Bounds on ground-state correlations in the t–J model on the chain of edge-sharing hexagons at n = 1/2

Spin-½ electrons move on an infinite one-dimensional lattice with sites A, B, C and D in each cell, and the operators c are projected so that no site is doubly occupied. Each cell's bonds, with the far end's cell offset in brackets, are of two types:
  α (legs): A–B, C–D, B–A(1), D–C(1)
  β (rungs): A–C
Coordination numbers are 3 for A and C, and 2 for B and D.

  H = Σ_bonds [−t T_ij + J(S_i·S_j − (1/4) n_i n_j)],

with T_ij = Σ_σ (c†_iσ c_jσ + h.c.), n_i = n_i↑ + n_i↓ and S_i the spin at i. Here t = 1 and J = 2. There are n = 1/2 electrons per site, or 2 per cell, and e is the ground-state energy per site. What can be proved about ⟨S(A0)·S(B0)⟩ and ⟨T(A0,C0)⟩ and about other local means, in any ground state averaged over the translations and point symmetries of H? Sites are named by position, so B1 is site B of cell 1.

Bounds and proved ranges are rounded outwards (lower ends down, upper ends up), and a tiny safety margin can shift even round values. Percentages and ratios come from the printed numbers.

Averaging also over spin rotations changes none of the means bounded here. The state's expectation values (moments) have the given density, and obey four more kinds of constraint. Minimizing and maximizing a mean over all symmetric moments that do so is a semidefinite program, whose dual certifies the range.

Positivity: ⟨O†O⟩ ≥ 0 for every O on one bond, and for all linear combinations of the following. Operators are taken from windows: those of radius 0 to 5, counted in bonds, around the sites A0 B0 hold 2, 5, 10, 14, 18 and 22 sites. The largest supplies c_i. That of radius 2 supplies S_i; n_i; c†_i c_j; c_i c_j; ñ_i c_j; S_i c_j; S_i S_j. Here a pair i, j is a bond; ñ_i = n_i − 2/3. Adjoints and all spin components are included. These involve 646 moments and give e ≥ −1.0929.

Energy: a ground state lies below every trial state. Uncorrelated sites, filled at random, have energy −0.15625. A Fermi sea with one fixed spin direction on each site (hardly any net spin) gives e ≤ −0.7246. Matrix-product states of bond dimension 16, 40 and 100 give e ≤ −1.0011, −1.0175 and −1.0200. So the moments' energy is held below −1.0200.

Stationarity: ⟨[H, O]⟩ = 0 for every number-conserving O. A search among O of low degree gave nine independent equations with no new moments, raising the bound to −1.0920. An example follows. We write S_ij = ½ c†_i σ c_j + h.c. (σ being the Pauli matrices).
O = Σ_σ c†_iσ c_jσ − h.c., with i = B1, j = A1, gives after merging equivalent terms
  −2⟨n(A1)⟩ + 2⟨n(B1)⟩ + ⟨T(B1,C1)⟩ − ⟨T(A1,A2)⟩ + ⟨T(B0,B1)⟩ − 0.5⟨n(A1) T(B1,C1)⟩ + 0.5⟨n(C1) T(A1,B1)⟩ + 2⟨S(A1)·S(B1,C1)⟩ − 2⟨S(C1)·S(A1,B1)⟩ − 0.5⟨n(A1) T(B1,A2)⟩ + 0.5⟨n(B1) T(A1,A2)⟩ + 2⟨S(A1)·S(B1,A2)⟩ − 2⟨S(B1)·S(A1,A2)⟩ + 0.5⟨n(B0) T(A1,B1)⟩ − 0.5⟨n(A1) T(B0,B1)⟩ − 2⟨S(B0)·S(A1,B1)⟩ + 2⟨S(A1)·S(B0,B1)⟩ = 0.
Without stationarity, the moments found at the lowest and highest ⟨S(A0)·S(B0)⟩ make it −0.01 and −0.08.

Stability: the state is a ground state of H − μN for some chemical potential μ, so ⟨O†[H − μN, O]⟩ ≥ 0. This is imposed for linear combinations of one-site operators from the window of radius 2. Since μ is unknown, they have to conserve N. For Hermitian O it is the sum rule ⟨[O, [H, O]]⟩ ≥ 0:
  O = n(A0) gives 2⟨T(A0,B0)⟩ + ⟨T(A0,C0)⟩ ≥ 0;
  O = Sᶻ(A0) gives 0.5⟨T(A0,B0)⟩ − (8/3)⟨S(A0)·S(B0)⟩ + 0.25⟨T(A0,C0)⟩ − (4/3)⟨S(A0)·S(C0)⟩ ≥ 0.

The table has the proved ranges as constraints are added, and then as some are weakened again.
constraints | ⟨S(A0)·S(B0)⟩ | ⟨T(A0,C0)⟩ | seconds
single bonds and energy | −0.376 to 0.032 | −0.522 to 1.000 | <0.1
positivity and energy | −0.181 to −0.023 | −0.085 to 0.831 | 1
+ stationarity | −0.181 to −0.023 | −0.081 to 0.827 | 2
+ stability | −0.181 to −0.023 | −0.081 to 0.827 | 2
all four, with the mean-field ceiling −0.7246 | −0.235 to 0.061 | −0.168 to 0.999 | 1
no energy ceiling | −0.235 to 0.076 | −0.168 to 1.000 | 1
no energy ceiling and no stability | −0.235 to 0.126 | −1.000 to 1.000 | 1
For ⟨S(A0)·S(B0)⟩, stationarity leaves the range as it is. With no ceiling it is 2.0 times as wide, and there stability cuts 14% of the range. For ⟨T(A0,C0)⟩, stationarity narrows the range hardly at all. With no ceiling it is 1.3 times as wide, and there stability cuts 42% of the range.

With all constraints, the proved ranges are these, beside uncertified values.
mean | bonds apart | proved range | best trial state | mean field
⟨n(B0)⟩ | 0 | 0.273 to 0.537 | 0.385 | 0.332
⟨n(A0)⟩ | 0 | 0.463 to 0.727 | 0.615 | 0.668
⟨T(A0,C0)⟩ | 1 | −0.081 to 0.827 | 0.325 | 0.000
⟨T(A0,B0)⟩ | 1 | 0.272 to 0.665 | 0.537 | 0.613
⟨T(A0,D0)⟩ | 2 | −0.167 to 0.498 | 0.197 | 0.000
⟨T(A0,A1)⟩ | 2 | −0.236 to 0.554 | 0.204 | −0.131
⟨S(A0)·S(B0)⟩ | 1 | −0.181 to −0.023 | −0.084 | 0.032
⟨S(A0)·S(C0)⟩ | 1 | −0.402 to 0.046 | −0.197 | −0.112
⟨S(B0)·S(B1)⟩ | 2 | −0.192 to 0.173 | −0.020 | 0.026
⟨S(A0)·S(D0)⟩ | 2 | −0.142 to 0.113 | −0.015 | −0.055
⟨S(A0)·S(A1)⟩ | 2 | −0.240 to 0.155 | −0.054 | 0.110
⟨n(A0) n(C0)⟩ | 1 | 0.074 to 0.578 | 0.380 | 0.446
⟨n(A0) n(B0)⟩ | 1 | 0.105 to 0.349 | 0.176 | 0.128
⟨n(B0) n(B1)⟩ | 2 | 0.000 to 0.402 | 0.127 | 0.106
⟨n(A0) n(A1)⟩ | 2 | 0.115 to 0.561 | 0.357 | 0.442
⟨n(A0) n(D0)⟩ | 2 | 0.099 to 0.379 | 0.223 | 0.222

The sign of the spin correlation is antiferromagnetic for ⟨S(A0)·S(B0)⟩, and left open for ⟨S(A0)·S(C0)⟩, ⟨S(B0)·S(B1)⟩, ⟨S(A0)·S(D0)⟩ and ⟨S(A0)·S(A1)⟩. The ranges exclude the mean-field value of ⟨S(A0)·S(B0)⟩. The energy itself is known to 8.3% of the 0.8638 gained over the uncorrelated sites: −1.0920 ≤ e ≤ −1.0200.